Weighted clusters for the spin-1/2 Heisenberg model on a modulated body-centred cubic lattice, J = (−0.8, 0.2, 0.6, 1)

Spins 1/2 sit on an infinite body-centred cubic lattice with a periodic pattern of couplings. Its 3D cell has two sites (A1, A2), and A2(1,1,0) is A2 shifted by (1,1,0) cells. Each cell's eight bonds form four symmetry classes:
class 1, J₁ = −0.8: A1–A2, A1–A2(1,1,0) (making chains)
class 2, J₂ = 0.2: A1–A1(0,1,0), A2–A2(0,1,0) (making chains)
class 3, J₃ = 0.6: A1–A2(0,0,1), A1–A2(1,1,1) (making chains)
class 4, J₄ = 1: A1–A1(1,0,0), A2–A2(1,0,0) (making chains)
H = Σ J Sᵢ·Sⱼ counts each bond once, with ħ = 1. Bound the ground-state energy per site, e.

Bounds are rounded outwards (lower ones down, upper ones up). Unless stated otherwise, gaps and percentages come from the printed numbers.

Let c₁, c₂, c₃, c₄ be the means of ⟨S·S⟩ over each class. Then e = −0.8 c₁ + 0.2 c₂ + 0.6 c₃ + c₄. Adding angular momenta shows −c₁ ≥ −1/4 on a bond, c₃ + 2c₄ ≥ −5/4 on a three-arm star (A1, A1(1,0,0), A1(−1,0,0), A2(0,0,1)), 2c₂ + 2c₄ ≥ −3/2 on a four-arm star (A1, A1(1,0,0), A1(−1,0,0), A1(0,1,0), A1(0,−1,0)) and 2c₃ + 2c₄ ≥ −3/2 on a four-arm star (A1, A1(1,0,0), A1(−1,0,0), A2(0,0,1), A2(1,1,1)). Multiplying by 0.8, 0.2, 0.1 and 0.2 and summing gives e ≥ −0.9000.

Any state bounds e from above. These repeat a unit along the given cell vectors, perhaps with commuting or disjoint gates on top, so that interval arithmetic can evaluate them on the infinite lattice.
optimized unit | repeated by | e ≤
four unentangled spins | (1,1,0) (1,0,−1) (1,−1,0) | −0.65 + 10⁻⁶
four spins with 16 commuting gates exp(−iθSᶻSᶻ), one a bond, in local axes | (1,1,0) (1,0,−1) (1,−1,0) | −0.7263
one 12-site cluster | (2,1,−1) (1,0,1) (0,2,0) | −0.7086
one 12-site cluster joined by three 4-site gates | (2,0,0) (1,2,−1) (0,1,1) | −0.7282

For Anderson's cluster bound, spread one cell's total couplings, −1.6 for c₁, 0.4 for c₂, 1.2 for c₃ and 2 for c₄, over the matching terms in a cluster, to make an operator W. Averaged over its symmetry copies, ⟨W⟩ = 2e in the ground state, so e ≥ λ/2 for its lowest eigenvalue λ. The weights can be tuned, and other terms added with weights that cancel over equivalent places, since neither changes that average. These are five of 46 clusters tried with tuned weights, each the best trade-off of bound and simplicity in its size range, except V, picked as a weaker contrast:
I, a square with three of its 20 neighbours: A1, A1(1,0,0), A2(1,0,1), A1(0,−1,0), A1(1,−1,0), A2(0,0,1), A2(1,0,0)
II, a square with five of its 20 neighbours: A1, A1(1,0,0), A2(1,0,1), A1(0,−1,0), A1(1,−1,0), A2(0,0,1), A2(1,0,0), A1(−1,−1,0), A2
III, a square with seven of its 20 neighbours: A1, A1(1,0,0), A2(1,0,1), A1(0,−1,0), A1(1,−1,0), A2(0,0,1), A2(0,−1,1), A2(1,−1,1), A2(1,0,0), A1(−1,−1,0), A2
IV, A1 with its eight neighbours and four further sites: A1, A1(0,1,0), A1(0,−1,0), A1(1,0,0), A1(−1,0,0), A2, A2(1,1,0), A2(1,0,0), A2(0,1,0), A2(0,0,1), A2(1,1,1), A1(1,1,0), A1(−1,−1,0)
V, a square with nine of its 22 neighbours: A1, A1(1,0,0), A1(1,1,0), A1(0,1,0), A2(1,1,0), A2(0,1,0), A2(2,1,0), A2(1,0,0), A2(1,2,0), A2, A2(2,2,0), A2(0,1,1), A2(2,1,1)

The table has certified lower bounds on e, with the number of free weights in brackets. The gap is from a row's best bound to the best trial state's energy, relative to that energy's magnitude, 0.7282.
cluster | sites | bonds by class | equal weights | tuned weights | added pair terms | added four-site terms | gap | seconds
I | 7 | 2+2+3+3 | −0.9655 | −0.9562 (6) | −0.9558 (9) | −0.9558 (29) | 31% | 0.1
II | 9 | 4+2+4+5 | −0.9012 | −0.8645 (11) | −0.8514 (20) | −0.8512 (136) | 17% | 8
III | 11 | 4+4+6+6 | −0.8934 | −0.8316 (16) | −0.8219 (33) | not run | 13% | 3
IV | 13 | 8+6+4+6 | −0.9050 | −0.8210 (8) | −0.8047 (17) | not run | 11% | 2
V | 13 | 8+6+2+6 | −1.0240 | −0.9514 (7) | −0.9023 (15) | not run | 24% | 2
On IV, tuned weights close 48% of the gap from −0.9050 and added pair terms 9.2%. The 11 sites of III beat the 13 of V by 0.0804.

Number the sites of IV from 1 to 13. Each row's terms share its weight evenly.
for | terms | equal weight | mean in a ground state of that W | tuned weight
c₁ | 1–6, 1–7 | −0.4 | 0.175 | −0.975
c₁ | 2–9, 3–8 | −0.4 | 0.187 | 0.186
c₁ | 4–8, 5–9 | −0.4 | 0.195 | −0.781
c₁ | 6–13, 7–12 | −0.4 | 0.171 | −0.03
c₂ | 1–2, 1–3 | 2/15 | −0.200 | 0.528
c₂ | 4–12, 5–13 | 2/15 | −0.203 | −0.078
c₂ | 6–9, 7–8 | 2/15 | −0.173 | −0.05
c₃ | 1–10, 1–11 | 0.6 | −0.317 | 1.168
c₃ | 10–13, 11–12 | 0.6 | −0.417 | 0.032
c₄ | 1–4, 1–5 | 2/3 | −0.386 | 1.858
c₄ | 2–12, 3–13 | 2/3 | −0.521 | 0.013
c₄ | 6–8, 7–9 | 2/3 | −0.596 | 0.129
Equal weights let c₄ be −0.596 on 6–8 but −0.386 on the equivalent 1–4. Tuning gives these two terms the weights 0.065 and 0.93, and both means become −0.400 in a mixture of the tuned W's lowest states. For total Sᶻ = 1/2, 3/2, 5/2, 7/2, 9/2, W's lowest levels are −1.6418, −1.6418, −1.6418, −1.6408, −1.4899, and no other sector goes below the least of them. With these rounded weights, interval Cholesky factorization proves W ≥ −1.6419, so e ≥ −0.8210.

That optimum still tells apart operators that the lattice makes equivalent. Added terms equalize the sets (a), (b) and (c) in turn, each the best of up to four tried, using six of the nine further free weights.
set | added terms | mean just before its turn | weight
(a) | S·S on 1–8, 1–9 | −0.206 | 0.307
(a) | S·S on 2–7, 3–6 | −0.245 | 0.041
(a) | S·S on 4–7, 5–6 | −0.297 | −0.348
(b) | S·S on 1–12, 1–13 | 0.221 | −0.699
(b) | S·S on 2–5, 3–4 | 0.228 | 0.298
(b) | S·S on 6–7 | 0.220 | 0.096
(b) | S·S on 10–11 | 0.249 | 0.305
(c) | S·S on 4–6, 5–7 | −0.346 | −0.066
(c) | S·S on 8–13, 9–12 | −0.292 | 0.066
The twelve earlier weights are now −2.311, 0.115, 0.245, 0.351, 0.528, −0.123, −0.005, 1.192, 0.008, 1.813, 0.037, 0.15. With this rounding, W ≥ −1.6096, so e ≥ −0.8048, a gain of 0.0162. With unrounded weights, the three steps bring 64%, 29% and 7% of the gain. The table's −0.8047 comes from a separate certificate, with all 17 free weights tuned to seven decimals.

The best lower bound is the table's entry for IV with added pair terms, whose certificate isn't printed. So −0.8047 ≤ e ≤ −0.7282, which is 0.0782 to 0.1547 below the unentangled state's −0.65. Quantum Monte Carlo on 1200 sites at temperature 1/40 gives an uncertified −0.7386 ± 0.0001, 86% of the way from the lower bound to the upper.
uncertified mean | optimum of cluster IV | best trial state | difference × coefficient in e
c₁ | 0.2352 | 0.2146 | 0.0165
c₂ | −0.2439 | −0.2268 | 0.0034
c₃ | −0.3144 | −0.2806 | 0.0203
c₄ | −0.3791 | −0.3428 | 0.0363
The last column adds up to 0.0765, which is cluster IV's gap.

Retuning cluster IV, without added terms, at other values of J₃ gives these bounds, beside its uncertified means:
J₃ | e ≥ | c₁ | c₂ | c₃ | c₄
0 | −0.6743 | 0.21 | −0.22 | 0.0001 | −0.46
0.2 | −0.7089 | 0.22 | −0.23 | −0.23 | −0.44
0.4 | −0.7605 | 0.23 | −0.23 | −0.28 | −0.42
0.8 | −0.8872 | 0.23 | −0.23 | −0.34 | −0.38
1 | −0.9575 | 0.23 | −0.23 | −0.36 | −0.36
1.4 | −1.1067 | 0.23 | −0.23 | −0.38 | −0.34
Used as a trial state at another J₃, the original ground state has energy e + (c₃)(J₃ − 0.6), which can't be below that row's bound. Since e ≤ −0.7282, J₃ = 1.4 gives c₃ ≥ (−1.1067 + 0.7282)/0.8 ≥ −0.474 and J₃ = 0 gives c₃ ≤ (−0.6743 + 0.7282)/(−0.6) ≤ −0.089.